Ten quantum particles joined as a ladder with five rungs: bounds from springs

Ten distinguishable particles of mass 1 move in the two-dimensional continuum at zero total momentum. They are bonded along 1–2, 1–6, 2–3, 2–7, 3–4, 3–8, 4–5, 4–9, 5–10, 6–7, 7–8, 8–9, 9–10, and H = Σpᵢ²/2mᵢ + Σ_bonds v(r), with ħ = 1. Bound the ground-state energy E for v = −1/√r and v = r.

Bounds are rounded outwards (lower ones down, upper ones up), and the constants in their formulas in the safe direction. Percentages come from the printed numbers.

If the kinetic energy is at least Σap², with each p conjugate to its bond, then E is at least the sum of the lowest levels e(a) of ap² + v. The naive split divides each particle's 1/2m equally among its bonds. Any springs kr²/2 on the bonds give a split that wastes nothing: if their ground state has ⟨r²⟩ = D on a bond, then a = kD²/2 and p = Σₗ⟨rₗ·r⟩pₗ/⟨r²⟩ (optimized Hall–Post). In the tables D, a and e are rounded down in turn, and sums count each bond of a row. For k = 1 the normal modes' z = ω² solve (z − 2)(z² − 3z + 1)(z² − 5z + 5)(z² − 7z + 11)(z² − 9z + 19) = 0, and are 0.382, 1.38, 2, 2.38, 2.62, 3.38, 3.62, 4.62, 5.62, so Σω = ΣD ≈ 14.63.
bonds | naive a | D | a
1–2, 4–5, 6–7, 9–10 | 1/4 + 1/6 = 5/12 | 1.158412 | 0.670959
1–6, 5–10 | 1/4 + 1/4 = 1/2 | 1.197262 | 0.716718
2–3, 3–4, 7–8, 8–9 | 1/6 + 1/6 = 1/3 | 1.105945 | 0.611557
2–7, 4–9 | 1/6 + 1/6 = 1/3 | 1.061101 | 0.562967
3–8 | 1/6 + 1/6 = 1/3 | 1.055377 | 0.556910

For v = −1/√r, scaling gives e(a) ≥ −0.645655/a^(1/3). The best springs obey k ∝ 1/D^(5/4), solved by iteration (0.1 s) and rounded.
bond | naive e | e at k = 1 | tuned k | D | a | e
1–2 (×4) | −0.8645 | −0.73752 | 0.8 | 1.2872 | 0.6627 | −0.74057
1–6 (×2) | −0.8135 | −0.72147 | 0.74 | 1.3706 | 0.6950 | −0.72891
2–3 (×4) | −0.9312 | −0.76066 | 0.92 | 1.1515 | 0.6099 | −0.76135
2–7 (×2) | −0.9312 | −0.78194 | 0.96 | 1.1074 | 0.5886 | −0.77042
3–8 | −0.9312 | −0.78477 | 1 | 1.0743 | 0.5770 | −0.77555
Summing over bonds gives E ≥ −11.6034 (naive), −9.78431 (k = 1) and −9.78189 (tuned k). Parabolas α + 0.123 kr²/2 that touch v lie above it, so envelope theory gives Σα + Σω ≤ −11.9224 + 13.5858 × √0.123, and E ≤ −7.1576. A Gaussian with variances sD has ⟨H⟩ ≤ 3.3965/s − 12.774/s^(1/4), so E ≤ −9.3856 at s = 1.09. Write it as exp(−ρ²/4s). Any function of this hyperradius ρ sees at most −0.75478∇² − 25.845/√ρ in 18 dimensions, the operator that reproduces those terms, so E ≤ −9.4367.
Thus −9.78189 ≤ E ≤ −9.4367. Relative to the best upper bound, the three splits fall short by 23%, 3.7% and 3.7%, and the envelope misses by 24%. Tuning the springs closes under 1% of the gap left at k = 1.

For v = r, scaling gives e(a) ≥ 1.73721 a^(1/3). The best springs obey k ∝ 1/√D, solved by iteration (0.1 s) and rounded.
bond | naive e | e at k = 1 | tuned k | D | a | e
1–2 (×4) | 1.297 | 1.52084 | 0.94 | 1.192119 | 0.667939 | 1.51855
1–6 (×2) | 1.378 | 1.55465 | 0.93 | 1.238263 | 0.712982 | 1.55195
2–3 (×4) | 1.204 | 1.47456 | 0.97 | 1.121479 | 0.609991 | 1.47330
2–7 (×2) | 1.204 | 1.43443 | 0.99 | 1.074196 | 0.571179 | 1.44137
3–8 | 1.204 | 1.42926 | 1 | 1.062034 | 0.563958 | 1.43527
Summing over bonds gives E ≥ 16.372 (naive), 19.38902 (k = 1) and 19.38931 (tuned k). Parabolas α + 0.964 kr²/2 that touch v lie above it, so envelope theory gives Σα + Σω ≤ 7.028 + 14.326 × √0.964, and E ≤ 21.094. A Gaussian with variances sD has ⟨H⟩ ≤ 3.5815/s + 17.462 √s, so E ≤ 19.462 at s = 0.552. Functions of its hyperradius see at most −0.79589∇² + 4.1734 ρ in 18 dimensions, so E ≤ 19.450.
Thus 19.38931 ≤ E ≤ 19.450. Relative to the best upper bound, the three splits fall short by 16%, 0.31% and 0.31%, and the envelope misses by 8.5%. Tuning the springs closes under 1% of the gap left at k = 1.